Weighted clusters for the transverse-field Ising antiferromagnet on a six-coordinated trigonal net, J = (1, 1, 0.4), h = 0.8

Spins 1/2 with Pauli matrices X, Y, Z sit on an infinite six-coordinated trigonal net. Its 3D cell has three sites (A1 to A3), and A2(0,−1,0) is A2 shifted by (0,−1,0) cells. Each cell's nine bonds form three symmetry classes:
class 1, J₁ = 1: A1–A2, A1–A3, A2–A3 (making triangles)
class 2, J₂ = 1: A1–A2(0,−1,0), A1–A3(1,0,0), A2–A3(0,0,1) (making chains)
class 3, J₃ = 0.4: A1–A2(1,−1,1), A1–A3(1,1,1), A2–A3(−1,1,1) (making chains)
H = Σ J ZᵢZⱼ − h Σ Xᵢ counts each bond once, with h = 0.8. Bound the ground-state energy per site, e.

Bounds are rounded outwards (lower ones down, upper ones up). Gaps and percentages come from the printed numbers.

Let z₁, z₂, z₃ be the means of ⟨ZZ⟩ over each class and x that of ⟨X⟩ over the sites. Then e = z₁ + z₂ + 0.4 z₃ − 0.8 x. A site's X term anticommutes with its half of its bonds, of norm 2.4. Their squares add, so e ≥ −√(0.8² + 2.4²) ≥ −2.5299.

Any state bounds e from above. These repeat a unit along the given cell vectors, perhaps with commuting or disjoint gates on top, so that interval arithmetic can evaluate them on the infinite lattice.
optimized unit | repeated by | e ≤
nine unentangled spins | (1,0,0) (0,2,−1) (0,1,1) | −1.4007
nine spins with 27 commuting gates exp(−iθSᶻSᶻ), one a bond, in local axes | (1,0,0) (0,2,−1) (0,1,1) | −1.4065
one 9-site cluster | (1,0,0) (0,2,−1) (0,1,1) | −1.4039
one 9-site cluster joined by three 3-site gates | (1,0,0) (0,1,0) (0,0,3) | −1.4073

For Anderson's cluster bound, spread one cell's total couplings, 3 for z₁, 3 for z₂, 1.2 for z₃ and −2.4 for x, over the matching terms in a cluster, to make an operator W. Averaged over its symmetry copies, ⟨W⟩ = 3e in the ground state, so e ≥ λ/3 for its lowest eigenvalue λ. The weights can be tuned, and other terms added with weights that cancel over equivalent places, since neither changes that average. These are four of 34 clusters tried with tuned weights, each the best trade-off of bound and simplicity in its size range, except IV, picked as a weaker contrast:
I, A1 with five of its six neighbours: A1, A3, A2, A3(1,0,0), A2(0,−1,0), A2(1,−1,1)
II, A1 with its six neighbours and one further site: A1, A3, A2, A3(1,0,0), A2(0,−1,0), A2(1,−1,1), A3(1,1,1), A3(0,0,1)
III, A1 with its six neighbours and four further sites: A1, A3, A2, A3(1,0,0), A2(0,−1,0), A2(1,−1,1), A3(1,1,1), A2(1,0,0), A1(1,0,0), A3(0,0,1), A1(0,1,0)
IV, a hexagon with five of its 22 neighbours: A1, A2, A1(0,1,0), A3(0,1,0), A1(−1,0,−1), A2(0,−1,0), A3, A2(0,1,0), A1(−1,1,−1), A2(−1,0,−1), A3(−1,0,−1)

The table has certified lower bounds on e, with the number of free weights in brackets. The gap is from a row's best bound to the best trial state's energy, relative to that energy's magnitude, 1.4073.
cluster | sites | bonds by class | equal weights | tuned weights | added pair terms | added three-site terms | gap | seconds
I | 6 | 3+2+1 | −1.9981 | −1.8476 (8) | −1.8468 (14) | −1.8415 (18) | 31% | 0.1
II | 8 | 3+3+2 | −1.9431 | −1.8440 (12) | −1.8409 (28) | −1.8377 (53) | 31% | 0.7
III | 11 | 6+4+2 | −1.9880 | −1.8429 (19) | −1.8392 (79) | not run | 31% | 9
IV | 11 | 9+3+3 | −2.0077 | −1.8486 (22) | −1.8460 (79) | not run | 31% | 24
On II, tuned weights close 18% of the gap from −1.9431, added pair terms 0.58% and added three-site terms 0.60%. The 8 sites of II beat the 11 of IV by 0.0083.

Number the sites of I from 1 to 6. Each row's terms share its weight evenly.
for | terms | equal weight | mean in a ground state of that W | tuned weight
z₁ | 1–2 | 1 | −0.449 | 1.016
z₁ | 1–3 | 1 | −0.449 | 1.016
z₁ | 2–3 | 1 | −0.066 | 0.968
z₂ | 1–4 | 1.5 | −0.959 | 1.5
z₂ | 1–5 | 1.5 | −0.959 | 1.5
z₃ | 1–6 | 1.2 | −0.940 | 1.2
x | 1 | −0.4 | 0.101 | −1.344
x | 2 | −0.4 | 0.793 | 0
x | 3 | −0.4 | 0.793 | 0
x | 4 | −0.4 | 0.272 | −0.38
x | 5 | −0.4 | 0.272 | −0.38
x | 6 | −0.4 | 0.331 | −0.296
Equal weights let x be 0.101 on site 1 but 0.793 on the equivalent site 2. Tuning gives these two terms the weights −1.3 and 0, and both means become 0.299 in a mixture of the tuned W's lowest states. With these rounded weights, interval Cholesky factorization proves W ≥ −5.5429, so e ≥ −1.8477. The table's −1.8476 comes from a separate certificate, with the weights tuned to seven decimals.

The best lower bound is the table's entry for II with added three-site terms, whose certificate isn't printed. So −1.8377 ≤ e ≤ −1.4073, which is 0.0066 to 0.4370 below the unentangled state's −1.4007.
uncertified mean | optimum of cluster II | best trial state | difference × coefficient in e
z₁ | −0.3269 | −0.3134 | 0.0135
z₂ | −0.9265 | −0.7018 | 0.2247
z₃ | −0.9235 | −0.2061 | 0.2870
x | 0.2685 | 0.3872 | −0.0950
The last column adds up to 0.4302, which differs from cluster II's gap of 0.4304 owing to rounding.

Retuning cluster III, without added terms, at other values of h gives these bounds, beside its uncertified means:
h | e ≥ | z₁ | z₂ | z₃ | x
0.2 | −1.7400 | −0.33 | −1.00 | −1.00 | 0.07
0.4 | −1.7602 | −0.33 | −0.98 | −0.98 | 0.14
0.6 | −1.7942 | −0.33 | −0.96 | −0.96 | 0.21
1 | −1.9073 | −0.32 | −0.87 | −0.87 | 0.36
1.2 | −1.9880 | −0.32 | −0.81 | −0.80 | 0.44
1.6 | −2.1966 | −0.30 | −0.68 | −0.66 | 0.59
Used as a trial state at another h, the original ground state has energy e + (−x)(h − 0.8), which can't be below that row's bound. Since e ≤ −1.4073, h = 1.6 gives x ≤ (−2.1966 + 1.4073)/(−0.8) ≤ 0.987 and h = 0.2 gives x ≥ (−1.7400 + 1.4073)/0.6 ≥ −0.555.